Density-matrix bounds for HBSH⁻ as the B–S bond stretches, (8e, 7o)

The model geometry is planar Cs, with these bond lengths in Å: B–S 1.86; B–H1 1.26; S–H2 1.37. Angles: H1–B–S 94°, H2–S–B 104°. Dihedral: H1–B–S–H2 180°. From there B–S is set to r = 1.6, 1.86, 2.2, 2.7 and 3.2 Å, the pieces moving rigidly. At each point H is the Coulomb Hamiltonian of 8 electrons in the 7 natural orbitals of a ¹A′ CASSCF/def2-SVP solution, with 8 inner orbitals (7 a′, 1 a″) kept full. This finite model is defined by its integrals in double precision, and its lower bounds say nothing about the continuum.

Orbitals at 1.86 Å (Cs labels; main atomic weights):
1 (a″): S 3pπ
2 (a′): σ(B–S); S 3p 68%, B 2p 18%
3 (a′): σ(S–H2); S 3p 51%, H2 1s 43%
4 (a′): on B; B 2s 51%, B 2p 43%
5 (a″): B 2pπ
6 (a′): σ*(S–H2); H2 1s 48%, S 3p 43%
7 (a′): σ*(B–S); B 2p 45%, S 3p 22%

E(r) is H's lowest singlet eigenvalue, in millihartree (mEh) from −423.153 hartree. The correlation energy will mean its depth below the restricted Hartree–Fock solution of H that is reached from Φ, the closed-shell determinant of these orbitals with most weight in that state. How do the lower bounds hold up along this path, and do MP2 or coupled cluster fall below them?

Energy bounds are rounded outwards (lower ones down, upper ones up), and MP2, CCSD and CCSD(T) energies towards E. The bounds' gaps, and the percentages that follow, come from the printed numbers.

⟨H⟩ is linear in the one- and two-electron density matrices (the moments), so its minimum under conditions that every state obeys is a lower bound, here certified in interval arithmetic. The minimizing moments are called the optimum. With annihilators a, occupations n = a†a and their total N, ⟨B†B⟩ ≥ 0 for any linear combination B of monomials aa (D), a†a† (Q) or a†a (G). For aaa (T1) or a†aa (T2), the three-electron terms cancel in ⟨B†B + BB†⟩ ≥ 0. The moments are spin-invariant, and obey the sum rules ⟨X(N − 8)⟩ = ⟨XS_z⟩ = 0 for X = 1 or a†a.

Full CI gives the trial state Ψ (¹A′), which is numerically exact, so the gaps below are the lower bounds' own slack.
r | natural occupations | weight of Φ | correlation energy | E ≤
1.6 Å | 1.98 1.98 1.98 1.96 0.05 0.03 0.02 | 0.95 | 45.7 | −11.841
1.86 Å | 1.99 1.98 1.97 1.93 0.08 0.03 0.02 | 0.94 | 48.6 | −48.700
2.2 Å | 1.99 1.98 1.97 1.91 0.09 0.03 0.03 | 0.93 | 51.4 | −40.871
2.7 Å | 2.00 1.98 1.97 1.90 0.09 0.04 0.03 | 0.92 | 52.2 | −14.540
3.2 Å | 2.00 2.00 1.97 1.87 0.08 0.05 0.03 | 0.92 | 52.3 | 3.965

Lower bounds, with each gap as a share of the correlation energy:
r | DQ | DQG | DQG+T1 | DQG+T1+T2
1.6 Å | −145.9 (293%) | −17.39 (12%) | −13.633 (3.9%) | −11.947 (0.23%)
1.86 Å | −257 (429%) | −53.62 (10%) | −49.928 (2.5%) | −48.800 (0.21%)
2.2 Å | −379 (658%) | −46.28 (11%) | −41.984 (2.2%) | −40.959 (0.17%)
2.7 Å | −527 (982%) | −20.61 (12%) | −15.525 (1.9%) | −14.602 (0.12%)
3.2 Å | −646 (1243%) | 0.61 (6.4%) | 3.515 (0.86%) | 3.936 (0.055%)
mean seconds | 0.05 | 0.1 | 0.2 | 1.5

Next is the DQG optimum, uncertified. An eigenvalue is the least value of a condition's mean square over B with coefficients of norm 1 (– if above −10⁻⁵).
r | DQG gap | largest difference from Ψ's occupations | T1 eigenvalue | T2 eigenvalue | gap closed by T1
1.6 Å | 5.549 | 0.010 | −0.0060 | −0.0096 | 68%
1.86 Å | 4.92 | 0.0070 | −0.0046 | −0.0087 | 75%
2.2 Å | 5.409 | 0.0096 | −0.0073 | −0.010 | 79%
2.7 Å | 6.07 | 0.015 | −0.011 | −0.015 | 84%
3.2 Å | 3.355 | 0.010 | −0.0063 | −0.010 | 87%

At 1.86 Å, Ψ has the leading weights |2222000⟩ 0.939, |2220200⟩ 0.033, |2202020⟩ 0.0096 (digits are occupations of that point's natural orbitals, in order). The DQG optimum violates T1, for example on orbitals 4 [on B], 5 [B 2pπ] and 7 [σ*(B–S)]. Take B₁ = a₇↓a₇↑a₄↑ and B₂ = a₅↓a₅↑a₄↑ (braces are anticommutators).
rounded mean of | Ψ | DQG
{B₁†, B₁} = n₄↑n₇↑n₇↓ + (1−n₄↑)(1−n₇↑)(1−n₇↓) = 1 − n₄↑ − n₇↑ − n₇↓ + n₄↑n₇↑ + n₄↑n₇↓ + n₇↑n₇↓ | 0.0400 | 0.0409
{B₂†, B₂} = n₄↑n₅↑n₅↓ + (1−n₄↑)(1−n₅↑)(1−n₅↓) | 0.0025 | −0.0003
{B₁†, B₂} = [n₄↑ + (1−n₄↑)]a†₇↑a†₇↓a₅↓a₅↑ = a†₇↑a†₇↓a₅↓a₅↑ | 0.0045 | 0.0087
The last column's −0.0003 for B₂ is already impossible, and the cross term makes it worse. For B = B₁ − 3B₂, ⟨B†B + BB†⟩ = 0.0409 − 9×0.0003 − 6×0.0087 = −0.0140, against 0.0355 in Ψ. Alone, this 2×2 block gives E ≥ −53.51, closing 2.2% of the gap.

That optimum also violates T2, for example on orbitals 3 [σ(S–H2)], 5 [B 2pπ] and 6 [σ*(S–H2)]. For B = a†₅↓a₆↑a₃↑, {B†, B} = n₃↑(1−n₅↓)n₆↑ + (1−n₃↑)n₅↓(1−n₆↑) = n₅↓ − n₃↑n₅↓ + n₃↑n₆↑ − n₅↓n₆↑ has the mean 0.0018 in Ψ, but −0.0016 in that optimum. Alone, this inequality gives E ≥ −53.57, closing 1.0% of the gap.

At 2.7 Å, where the DQG gap is largest in mEh, Ψ has the leading weights |2222000⟩ 0.924, |2220200⟩ 0.039, |2220020⟩ 0.010. The DQG optimum violates T1, for example on orbitals 4 [on B], 5 [B 2pπ] and 6 [σ*(B–S)]. For B = a₆↑a₅↓a₄↑, {B†, B} = n₄↑n₅↓n₆↑ + (1−n₄↑)(1−n₅↓)(1−n₆↑) = 1 − n₄↑ − n₅↓ − n₆↑ + n₄↑n₅↓ + n₄↑n₆↑ + n₅↓n₆↑ has the mean 0.001 in Ψ, but −0.004 in that optimum. Alone, this inequality gives E ≥ −20.15, closing 7.6% of the gap.

That optimum also violates T2, for example on orbitals 2 [σ(B–S)], 3 [σ(S–H2)], 6 [σ*(B–S)] and 7 [σ*(S–H2)]. Take B₁ = a†₆↓a₇↑a₂↓ and B₂ = a†₆↓a₇↑a₃↓.
rounded mean of | Ψ | DQG
{B₁†, B₁} = n₂↓(1−n₆↓)n₇↑ + (1−n₂↓)n₆↓(1−n₇↑) = n₆↓ − n₂↓n₆↓ + n₂↓n₇↑ − n₆↓n₇↑ | 0.0197 | 0.0171
{B₂†, B₂} = n₃↓(1−n₆↓)n₇↑ + (1−n₃↓)n₆↓(1−n₇↑) | 0.0028 | −0.0005
{B₁†, B₂} = [(1−n₆↓)n₇↑ − n₆↓(1−n₇↑)]a†₂↓a₃↓ = −(n₆↓ − n₇↑)a†₂↓a₃↓ | −0.0062 | −0.0070
The last column's −0.0005 for B₂ is already impossible, and the cross term makes it worse. For B = B₁ + 2B₂, ⟨B†B + BB†⟩ = 0.0171 − 4×0.0005 − 4×0.0070 = −0.0129, against 0.0061 in Ψ. Alone, this 2×2 block gives E ≥ −20.28, closing 5.4% of the gap.

At 3.2 Å, Ψ has the leading weights |2222000⟩ 0.922, |2220200⟩ 0.038, |2220020⟩ 0.024. The DQG optimum violates T1, for example on orbitals 4 [on B], 5 [B 2pπ] and 6 [B 2p]. Take B₁ = a₆↓a₆↑a₅↑ and B₂ = a₅↑a₄↓a₄↑.
rounded mean of | Ψ | DQG
{B₁†, B₁} = n₅↑n₆↑n₆↓ + (1−n₅↑)(1−n₆↑)(1−n₆↓) = 1 − n₅↑ − n₆↑ − n₆↓ + n₅↑n₆↑ + n₅↑n₆↓ + n₆↑n₆↓ | 0.935 | 0.930
{B₂†, B₂} = n₄↑n₄↓n₅↑ + (1−n₄↑)(1−n₄↓)(1−n₅↑) | 0.025 | 0.023
{B₁†, B₂} = [n₅↑ + (1−n₅↑)]a†₆↑a†₆↓a₄↓a₄↑ = a†₆↑a†₆↓a₄↓a₄↑ | −0.152 | −0.159
In the last column the cross term's size exceeds the Cauchy–Schwarz limit √(0.930×0.023) = 0.146. For B = B₁ + 5B₂, ⟨B†B + BB†⟩ = 0.930 + 25×0.023 − 10×0.159 = −0.085, against 0.040 in Ψ. Alone, this 2×2 block, the better of two tried, gives E ≥ 1.12, closing 15% of the gap.

MP2, CCSD (iterated from the CISD amplitudes) and CCSD(T) are floating-point values for the same H, on the restricted Hartree–Fock solution that Φ relaxes to. A ? means that the printed bounds do not decide. Unmarked values lie above E.
r | HOMO–LUMO gap (hartree) | MP2 | CCSD | CCSD(T)
1.6 Å | 0.45 | 3.3 | −11.46 | −11.721
1.86 Å | 0.45 | −30.2 | −48.15 | −48.551
2.2 Å | 0.46 | −20.2 | −40.18 | −40.67
2.7 Å | 0.47 | 7.5 | −13.98 | −14.413
3.2 Å | 0.43 | 28.3 | 4.049 | 3.965 ?
None of the values shown falls below a lower bound.

One point's lower bound and another's upper bound enclose E(3.2 Å) − E(1.86 Å), which the trial energies put at 52.665.
conditions | at least | at most | width over that
DQG | 0.61 − (−48.700) = 49.31 | 3.965 − (−53.62) = 57.585 | 16%
DQG+T1 | 3.515 − (−48.700) = 52.215 | 3.965 − (−49.928) = 53.893 | 3.2%
DQG+T1+T2 | 3.936 − (−48.700) = 52.636 | 3.965 − (−48.800) = 52.765 | 0.24%
DQG proves that 1.86 Å is the lowest of these points in this orbital space, whereas DQ cannot rule out 1.6 Å, 2.2 Å, 2.7 Å or 3.2 Å.